A strict-correlation bound on the ground state of four electrons hopping on 12 sites of a triangular lattice

A finite lattice model has four spin-polarized electrons, at most one per site. Along two unit vectors at 60°, the sites are A (3,0), B (4,0), C (5,0), D (3,1), E (4,1), F (5,1), G (2,2), H (4,2), J (0,3), K (1,3), L (3,3), M (1,4):

     A B C
      D E F
     G   H
  J K   L
     M

The Coulomb pair energy 120/r is rounded to w = 120, 69, 60, 45, 40, 35, 33, 30, 28 at squared distances r² = 1, 3, 4, 7, 9, 12, 13, 16, 19. With n_i counting the particles on site i, the Hamiltonian is Ĥ = T + W, where W is the total repulsion and T hops with amplitude −t = −30 along the bonds AB, AD, BC, BD, BE, CE, CF, DE, DG, EF, EH, FH, GK, HL, JK, KM. E₀ is its lowest eigenvalue.

Bounds are rounded outwards (lower ones down, upper ones up). Gaps come from the printed numbers.

The pair energies are
    B   C   D   E   F   G   H  J   K   L   M
A 120  60 120  69  45  69  45 40  45  40  35
B     120 120 120  69  60  60 33  40  45  33
C          69 120 120  45  69 28  33  45  30
D             120  60 120  69 45  60  60  45
E                 120  69 120 35  45  69  40
F                      45 120 28  35  60  33
G                          60 69 120  69  69
H                             33  45 120  45
J                                120  40  69
K                                     60 120
L                                         69

Upper bounds. Without hopping, the best configuration (list of occupied sites) is AFJM, with repulsion 45 + 40 + 35 + 28 + 33 + 69 = 250, so E₀ ≤ 250. A trial vector from diagonalizing 495 states gives E₀ ≤ 104.30, with ⟨n⟩ = A 0.54, B 0.23, C 0.42, D 0.23, E 0.17, F 0.36, G 0.05, H 0.29, J 0.49, K 0.37, L 0.72, M 0.13. Gaps are relative to the 145.70 that hopping gains.

Lower bounds. For any potential u, Ĥ = (T + Σ u_i n_i) + (W − Σ u_i n_i). The first part describes free fermions, and is at least the sum of its lowest filled levels, which are rounded down here. The second is classical, and is at least its minimum over the 495 configurations.
1. Take u = 0. The filled levels sum to −103.75 − 58.51 − 48.05 − 22.77 = −233.08. The classical minimum is 250, at AFJM. So E₀ ≥ 16.92 (gap 60%).
2. Take the mean field of the trial occupations, Σ_{j≠i} w_ij ⟨n_j⟩, rounded and shifted: u = (31, 113, 61, 120, 150, 73, 117, 112, 0, 55, 24, 50). The filled levels sum to −17.45 − 9.52 + 11.45 + 24.04 = 8.52. The classical minimum is 327 − 392 = −65, at BGHM. So E₀ ≥ −56.48 (gap 110%).
3. Maximize over u, which is Kohn–Sham theory with the strictly correlated functional, and round: u = (10, 34, 23, 52, 71, 29, 47, 40, 0, 34, 22, 9). The filled levels sum to −63.23 − 31.15 − 22.26 + 3.97 = −112.67. The classical minimum is 297 − 107 = 190, at ACHK (tied with 9 others). So E₀ ≥ 77.33 (gap 19%).

Before u is rounded, mixtures of the free ground states and of the classical minima share one density, A 0.46, B 0.30, C 0.38, D 0.24, E 0.19, F 0.33, G 0.11, H 0.35, J 0.52, K 0.37, L 0.42, M 0.32 (uncertified; rounding makes them total 3.99). The determinant of the filled levels is itself a trial state, with energy at most 113.2. The gap of 26.97 has two sources: the trial vector lies 6.38 above step 3's sum of levels and 20.59 above its classical minimum. Eight of the vector's likeliest configurations are
configuration | repulsion W | Σu | W − Σu above its minimum | probability
ACJL | 60 + 40 + 40 + 28 + 45 + 40 = 253 | 55 | 8 | 0.066
AFJL | 45 + 40 + 40 + 28 + 60 + 40 = 253 | 61 | 2 | 0.064
ACKL | 60 + 45 + 40 + 33 + 45 + 60 = 283 | 89 | 4 | 0.054
AFKL | 45 + 45 + 40 + 35 + 60 + 60 = 285 | 95 | 0 | 0.049
BFJL | 69 + 33 + 45 + 28 + 60 + 40 = 275 | 85 | 0 | 0.037
AEJL | 69 + 40 + 40 + 35 + 69 + 40 = 293 | 103 | 0 | 0.036
CDJL | 69 + 28 + 45 + 45 + 60 + 40 = 287 | 97 | 0 | 0.034
DFJL | 60 + 45 + 60 + 28 + 60 + 40 = 293 | 103 | 0 | 0.033

Changing the hopping, with u optimized anew and each gap relative to that hopping's gain:
t | E₀ ≥, with u = 0 | E₀ ≥, best u | E₀ ≤ | gap
2 | 234.4 | 247.55 | 248.74 | 94%
8 | 187.8 | 222.82 | 231.48 | 47%
20 | 94.6 | 147.71 | 169.60 | 27%
30 | 16.9 | 77.33 | 104.30 | 19%
80 | −371.6 | −298.42 | −265.49 | 6.4%
200 | −1303.8 | −1225.72 | −1189.29 | 2.5%